Delsarte–Yudin and Cohn–Woo three-point bounds for 13 particles on the sphere S² with the Yukawa repulsion exp(−1.5r)/r

N = 13 classical particles lie on the unit sphere in ℝ³, and r is the chord between two. The energy E sums exp(−1.5r)/r over all 78 pairs, and E₀ is its minimum.

Bounds are rounded outwards (lower ones down, upper ones up). The percentages that pairs and triples leave or close come from the printed bounds.

Write exp(−1.5r)/r as f(t), with t = x·y = 1 − r²/2. The zonal polynomials of S² are P₁ = t, P₂ = (3t² − 1)/2, P₃ = (5t³ − 3t)/2, P₄ = (35t⁴ − 30t² + 3)/8, P₅ = (63t⁵ − 70t³ + 15t)/8, P₆ = (231t⁶ − 315t⁴ + 105t² − 5)/16, … By the addition theorem, each structure factor S_k = 1 + (2/13) Σ_pairs P_k(t) is a sum of squares. For h = Σ c_k P_k,
E = 84.5 c₀ − 6.5 h(1) + Σ_pairs (f − h) + 6.5 Σ_(k≥1) c_k S_k,
so E₀ ≥ 84.5 c₀ − 6.5 h(1) if h ≤ f and c₁, c₂, … ≥ 0.

Where should h touch f? The uniform moments are ⟨t^j⟩ = 0, 1/3, 0, 1/5, 0, 1/7, … If S₁ to S_m vanished, a particle's 12 partners would have Σ t^j = 13⟨t^j⟩ − 1 = −1, 10/3, −1, 8/5, −1, 6/7, … up to j = m. Rule m, the Gauss or Radau quadrature for these sums, puts w partners at each root t of a polynomial. As f's derivatives are nonnegative, its Hermite interpolant there is an h ≤ f. Each has c_k ≥ 0, and proves E₀ ≥ 6.5 Σ w f. The last column is the rule's own 1 + Σ w P_(m+1)(t), which no real configuration can make negative. All entries are calculated from the unrounded t and w.
m | polynomial | t (w) | f(t) | lower bound | S_(m+1)
1 | 12t + 1 | −1/12 (12) | 0.07468 | 5.82 | −4.9
2 | (t + 1)(33t − 7) | −1 (2.93), 7/33 (9.08) | 0.02489, 0.1212 | 7.62 | −4.6
3 | 27t² + 6t − 7 | −0.632 (5.68), 0.410 (6.32) | 0.03682, 0.1805 | 8.773 | −2.2
4 | (t + 1)(35t² − 2t − 7) | −1 (1.16), −0.420 (5.59), 0.477 (5.25) | 0.02489, 0.04740, 0.2107 | 9.100 | −0.78
5 | 20t³ + 15t² − 6t − 3 | −0.898 (1.91), −0.341 (5.08), 0.489 (5.01) | 0.02761, 0.05233, 0.2173 | 9.1456 | 3.2
At m = 6, the rule has a root outside (−1, 1). Rule 5 has S₇ = 3.5, S₈ = −1.7, S₉ = 0.55, S₁₀ = 0.83, S₁₁ = 0.74. Imposing S_k ≥ 0 up to k = 20 gives 9.1547.

For an explicit h of degree 5, round the nodes to −0.9, −0.9, −0.3, −0.3, 0.5, 0.5 (doubled where h is tangent). Calculated unrounded and shown to 6 decimals, f's divided differences are
order 0: 0.027556, 0.027556, 0.05522, 0.05522, 0.22313, 0.22313
order 1: 0.028455, 0.046107, 0.072607, 0.209888, 0.557825
order 2: 0.029419, 0.044168, 0.171601, 0.434922
order 3: 0.024582, 0.091024, 0.329151
order 4: 0.047458, 0.170091
order 5: 0.087595
h = 0.027556 + 0.028455(t + 0.9) + 0.029419(t + 0.9)² + 0.024582(t + 0.9)²(t + 0.3) + 0.047458(t + 0.9)²(t + 0.3)² + 0.087595(t + 0.9)²(t + 0.3)²(t − 0.5)
= 0.083235 + 0.123352t + 0.145051t² + 0.206806t³ + 0.213889t⁴ + 0.087595t⁵
= 0.174363 + 0.284977 P₁ + 0.218923 P₂ + 0.121653 P₃ + 0.048889 P₄ + 0.011123 P₅.
Here f − h = (t + 0.9)²(t + 0.3)²(t − 0.5)² f⁽⁶⁾(ξ)/720 ≥ 0, h(1) = 0.859928 and E₀ ≥ 9.144.

Could real particles follow rule 5? Call its shells A, B, C. The polynomials ℓ_a = Σ ℓ_ak P_k that are 1 on shell a and 0 on the others are 0.2153 − 0.1917 P₁ + 0.863 P₂, 0.2295 − 0.8837 P₁ − 1.4415 P₂, 0.5552 + 1.0754 P₁ + 0.5784 P₂. Sums of their products would be uniform averages, so a pair in shell c, at t, would carry 13 Σ ℓ_ak ℓ_bk P_k(t)/n_k − ℓ_a(1)δ_bc − ℓ_b(1)δ_ac triangles with the other sides a and b, where n_k = 1, 3, 5 counts harmonics. The table uses the unrounded t and ℓ, and takes each triangle on one of its sides.
ab on c | Gram determinant | count
AA on A | −2.868 | 0.061
AB on A | −1.28 | −0.217
AC on A | −0.063 | 1.068
BB on A | −0.249 | 1.48
BC on A | 0.138 | 3.816
CC on A | −0.716 | 0.124
BB on B | 0.571 | 1.964
BC on B | 0.642 | 1.558
CC on B | 0.241 | 2.014
CC on C | 0.516 | 1.919
The count is negative for AB on A. The count is positive, although a negative determinant forbids the triangle, for AA on A, AC on A, BB on A and CC on A.

For three distinct particles x, y, z let u = x·y, v = x·z, p = y·z − uv and q = (1 − u²)(1 − v²). The zonal polynomials of the azimuths about x become Q₀ = 1, Q₁ = p, Q₂ = 2p² − q, Q₃ = 4p³ − 3pq, Q₄ = 8p⁴ − 8p²q + q², Q₅ = 16p⁵ − 20p³q + 5pq², … Averaged over triples, M_k[i, j] = 11⟨u^i v^j Q_k⟩ + ⟨u^(i+j) (1 − u²)^k⟩ is positive semidefinite, by the same addition theorem, and the Gram determinant requires q ≥ p². A semidefinite program adds this up to total degree D, and interval arithmetic verifies its bound.
D | moments | nearest shells t (w) with w > 0.06, uncertified | lower bound | seconds
10 | 66 | …, −0.91 (0.8), −0.49 (3.6), −0.16 (2.1), 0.48 (3.8), 0.55 (1.1) | 9.1677 | 0.2
12 | 101 | …, −0.53 (2.6), −0.26 (2.8), 0.18 (0.3), 0.45 (3.1), 0.56 (1.8) | 9.1872 | 0.7
14 | 146 | …, −0.41 (3.1), −0.16 (1.4), 0.35 (1.3), 0.51 (3.2), 0.58 (0.6) | 9.1963 | 2.0
16 | 203 | …, −0.48 (3), −0.25 (2.1), 0.05 (0.4), 0.41 (2.3), 0.54 (2.7) | 9.2029 | 20

The best of 1000 numerical descents has, numerically, the point group C2v, 6 kinds of site (4 + 2 + 2 + 2 + 2 + 1) and the Delaunay coordinations 4 (×1), 5 (×10), 6 (×2), with t from −0.999 to 0.612. Its verified energy gives 9.2029 ≤ E₀ ≤ 9.2272. Pairs alone leave 0.79% of the upper bound. Triples close 17.9% of that at D = 10, 44.8% at D = 12, 57.4% at D = 14 and 66.5% at D = 16, leaving 0.26%.

At D = 12 the gain over pairs (uncertified) falls to 2% without M₁, 48% without M₂, 50% without M₃ and 72% without M₄. It stays above 95% without any one of q ≥ p², M₀ and M₅. These tests don't cover the other constraints. At D = 16, S₁ to S₉ are 0.00020, 0.0021, 0.0017, 0.012, 0.14, 3.6, 1.5, 0.38, 0.058 in the relaxed optimum and 2.7×10⁻⁵, 0.0014, 0.017, 0.0074, 0.24, 3.4, 1.5, 0.43, 0.059 in the trial. On the trial, the certificate's slack comes from penalized triangles (29%), M₄ (18%), M₂ (12%), M₃ (12%), M₀ (8%), M₁ (8%), M₇ (7%) and smaller terms (6%). No pair's slack can exceed the gap, so interval bounds on it show that a ground state has every r ≥ 0.5.